A one-dimensional mixture of one Bose gas and one Fermi gas with contact repulsion

Spinless particles fill an infinite line, with ħ = 1, total density 1 and pair potentials λc δ(x − x′). We bound the ground-state energy per particle, E, at λ = 0.05, 0.1, 0.5 and 2.

Species | Density | Mass | c with A | c with B
A (boson) | 0.5 | 1 | 6 | 2
B (fermion) | 0.5 | 1 | 2 | –

Bounds on E and e(γ) are rounded outwards (lower ones down, upper ones up). Gaps come from the printed numbers.

A Lieb–Liniger gas of density n, inverse mass μ and coupling g has the energy density μn³e(γ)/2, with γ = g/(μn). Here e rises from γ at weak coupling to π²/3, and is enclosed from its integral equation, at the unrounded γ. The lowest state of any symmetry is bosonic, so this is a lower bound for any set of species that share μ and g. Split H into such pieces, where the μ's of those that hold a species add to at most its 1/mass, and the g's of those that hold a pair to at most its λc. The pieces' energies add to a lower bound. Like fermions never meet, so their coupling counts as ∞.

λ | Piece | n | μ | g | γ | e(γ) ≥ | Energy
0.05 | AB | 1 | 0.043 | 0.1 | 2.33 | 1.158 | 0.02490
0.05 | A | 0.5 | 0.957 | 0.2 | 0.418 | 0.3145 | 0.01881
0.05 | B | 0.5 | 0.957 | ∞ | ∞ | 3.289 | 0.19672
So E ≥ 0.2404.
0.1 | AB | 1 | 0.086 | 0.2 | 2.33 | 1.158 | 0.04979
0.1 | A | 0.5 | 0.914 | 0.4 | 0.875 | 0.5765 | 0.03293
0.1 | B | 0.5 | 0.914 | ∞ | ∞ | 3.289 | 0.18788
So E ≥ 0.2706.
0.5 | AB | 1 | 0.35 | 1 | 2.86 | 1.313 | 0.2298
0.5 | A | 0.5 | 0.65 | 2 | 6.15 | 1.939 | 0.0788
0.5 | B | 0.5 | 0.65 | ∞ | ∞ | 3.289 | 0.1336
So E ≥ 0.442.
2 | AB | 1 | 0.93 | 4 | 4.30 | 1.644 | 0.764
2 | A | 0.5 | 0.07 | 8 | 229 | 3.233 | 0.014
2 | B | 0.5 | 0.07 | ∞ | ∞ | 3.289 | 0.014
So E ≥ 0.79.

From above, a group of species shares one Lieb–Liniger wavefunction, with μ averaged over its particles and g over its pairs. Groups that overlap are independent, and add the mean field λc n n′ for each two of their species.

λ | Group | n | μ | g | γ | e(γ) ≤ | Energy
0.05 | A | 0.5 | 1 | 0.3 | 0.600 | 0.4259 | 0.02662
0.05 | B | 0.5 | 1 | ∞ | ∞ | 3.290 | 0.20563
Mean field adds 0.02500, so E ≤ 0.2573.
0.1 | A | 0.5 | 1 | 0.6 | 1.20 | 0.7334 | 0.04584
0.1 | B | 0.5 | 1 | ∞ | ∞ | 3.290 | 0.20563
Mean field adds 0.05000, so E ≤ 0.3015.
0.5 | A | 0.5 | 1 | 3 | 6.00 | 1.919 | 0.1199
0.5 | B | 0.5 | 1 | ∞ | ∞ | 3.290 | 0.2056
Mean field adds 0.2500, so E ≤ 0.576.
2 | A | 0.5 | 1 | 12 | 24.0 | 2.807 | 0.175
2 | B | 0.5 | 1 | ∞ | ∞ | 3.290 | 0.206
Mean field adds 1.000, so E ≤ 1.39.

Method | λ = 0.05 | λ = 0.1 | λ = 0.5 | λ = 2
E ≥, pieces of one species (0.02 s per λ) | 0.2322 | 0.2514 | 0.325 | 0.38
E ≥, pieces of up to two species (0.03 s) | 0.2404 | 0.2706 | 0.442 | 0.79
E ≤, all independent | 0.2573 | 0.3015 | 0.576 | 1.39
E ≤, one group | 1.6450 | 1.6450 | 1.645 | 1.65
E ≤, all apart | 0.4826 | 0.6014 | 1.030 | 1.41
E ≤, best grouping | 0.2573 | 0.3015 | 0.576 | 1.39
best gap/upper bound | 6.6% | 10% | 23% | 43%